Bounds on ground-state correlations in the t–J–V model on the chain at n = 7/8

Spin-½ electrons move on an infinite one-dimensional lattice, and the operators c are projected so that no site is doubly occupied. The bonds are j–(j+1). Each site has two bonds.

  H = Σ_bonds [−t T_ij + V n_i n_j + J(S_i·S_j − (1/4) n_i n_j)],

with T_ij = Σ_σ (c†_iσ c_jσ + h.c.), n_i = n_i↑ + n_i↓ and S_i the spin at i. Here t = 1, V = 0.5 and J = 1.5. There are n = 7/8 electrons per site, and e is the ground-state energy per site. What can be proved about ⟨S_0·S_1⟩ and ⟨n_0 n_1⟩ and about other local means, in any ground state averaged over the translations and point symmetries of H?

Bounds and proved ranges are rounded outwards (lower ends down, upper ends up), and a tiny safety margin can shift even round values. Percentages and ratios come from the printed numbers.

Averaging also over spin rotations changes none of the means bounded here. The state's expectation values (moments) have the given density, and obey four more kinds of constraint. Minimizing and maximizing a mean over all symmetric moments that do so is a semidefinite program, whose dual certifies the range.

Positivity: ⟨O†O⟩ ≥ 0 for every O on one bond, and for all linear combinations of the following. Operators are taken from windows: those of radius 0 to 15, counted in bonds, around the sites 0 1 2 3 4 5 6 7 hold 8, 10, 12, 14, …, 36 and 38 sites. The largest supplies c_i. That of radius 6 supplies S_i; n_i; c†_i c_j; c_i c_j; ñ_i c_j; S_i c_j. Here a pair i, j is a bond; ñ_i = n_i − 2/3. Adjoints and all spin components are included. Positivity is also imposed for all O on the sites 0 1 2 3 4. These involve 764 moments and give e ≥ −0.6919.

Energy: a ground state lies below every trial state. Uncorrelated sites, filled at random, have energy 49/512. A Fermi sea with one fixed spin direction on each site in a quadrupled cell (a net spin of 0.07 per site, densities that differ by up to 0.28 on equivalent sites) gives e ≤ −0.2211. Matrix-product states of bond dimension 16, 40 and 100 give e ≤ −0.6596, −0.6609 and −0.6611. So the moments' energy is held below −0.6611.

Stationarity: ⟨[H, O]⟩ = 0 for every number-conserving O. A search among O of low degree gave four independent equations with no new moments.

Stability: the state is a ground state of H − μN for some chemical potential μ, so ⟨O†[H − μN, O]⟩ ≥ 0. This is imposed for linear combinations of one-site operators from the window of radius 6. Since μ is unknown, they have to conserve N. For Hermitian O it is the sum rule ⟨[O, [H, O]]⟩ ≥ 0:
  O = n_0 gives 2⟨T_01⟩ ≥ 0;
  O = Sᶻ_0 gives 0.5⟨T_01⟩ − 2⟨S_0·S_1⟩ ≥ 0.

The table has the proved ranges as constraints are added, and then as some are weakened again.
constraints | ⟨S_0·S_1⟩ | ⟨n_0 n_1⟩ | seconds
single bonds and energy | −0.6563 to −0.3365 | 0.7499 to 0.8751 | <0.1
positivity and energy | −0.3810 to −0.3388 | 0.7499 to 0.7771 | 9
+ stationarity | −0.3782 to −0.3414 | 0.7499 to 0.7756 | 8
+ stability | −0.3782 to −0.3414 | 0.7499 to 0.7756 | 10
all four, with the mean-field ceiling −0.2211 | −0.4088 to −0.0457 | 0.7499 to 0.8751 | 7
no energy ceiling | −0.4088 to 0.0617 | 0.7499 to 0.8751 | 7
no energy ceiling and no stability | −0.4088 to 0.2188 | 0.7499 to 0.8751 | 6
For ⟨S_0·S_1⟩, stationarity narrows the range by 13%. With no ceiling it is 13 times as wide, and there stability cuts 25% of the range. For ⟨n_0 n_1⟩, stationarity narrows the range by 5.5%. With no ceiling it is 4.9 times as wide.

With all constraints, the proved ranges are these, beside uncertified values.
mean | bonds apart | proved range | best trial state | mean field
⟨T_01⟩ | 1 | 0.190 to 0.243 | 0.235 | 0.067
⟨T_02⟩ | 2 | 0.050 to 0.162 | 0.127 | −0.056
⟨T_03⟩ | 3 | −0.188 to 0.039 | −0.097 | 0.000
⟨T_04⟩ | 4 | −0.211 to 0.135 | −0.079 | 0.00001
⟨S_0·S_1⟩ | 1 | −0.3782 to −0.3414 | −0.3465 | −0.1651
⟨S_0·S_2⟩ | 2 | 0.033 to 0.128 | 0.081 | 0.162
⟨S_0·S_3⟩ | 3 | −0.181 to 0.018 | −0.049 | −0.168
⟨S_0·S_4⟩ | 4 | −0.276 to 0.143 | 0.003 | 0.194
⟨n_0 n_1⟩ | 1 | 0.7499 to 0.7756 | 0.7510 | 0.7500
⟨n_0 n_2⟩ | 2 | 0.749 to 0.785 | 0.753 | 0.753
⟨n_0 n_3⟩ | 3 | 0.749 to 0.800 | 0.756 | 0.765
⟨n_0 n_4⟩ | 4 | 0.749 to 0.816 | 0.759 | 0.775

The sign of the spin correlation is antiferromagnetic for ⟨S_0·S_1⟩, and ferromagnetic for ⟨S_0·S_2⟩, and left open for ⟨S_0·S_3⟩ and ⟨S_0·S_4⟩. The ranges exclude the mean-field value of ⟨T_01⟩, ⟨T_02⟩, ⟨S_0·S_1⟩, ⟨S_0·S_2⟩ and ⟨S_0·S_4⟩. The energy itself is known to 4.1% of the 0.7568 gained over the uncorrelated sites: −0.6919 ≤ e ≤ −0.6611.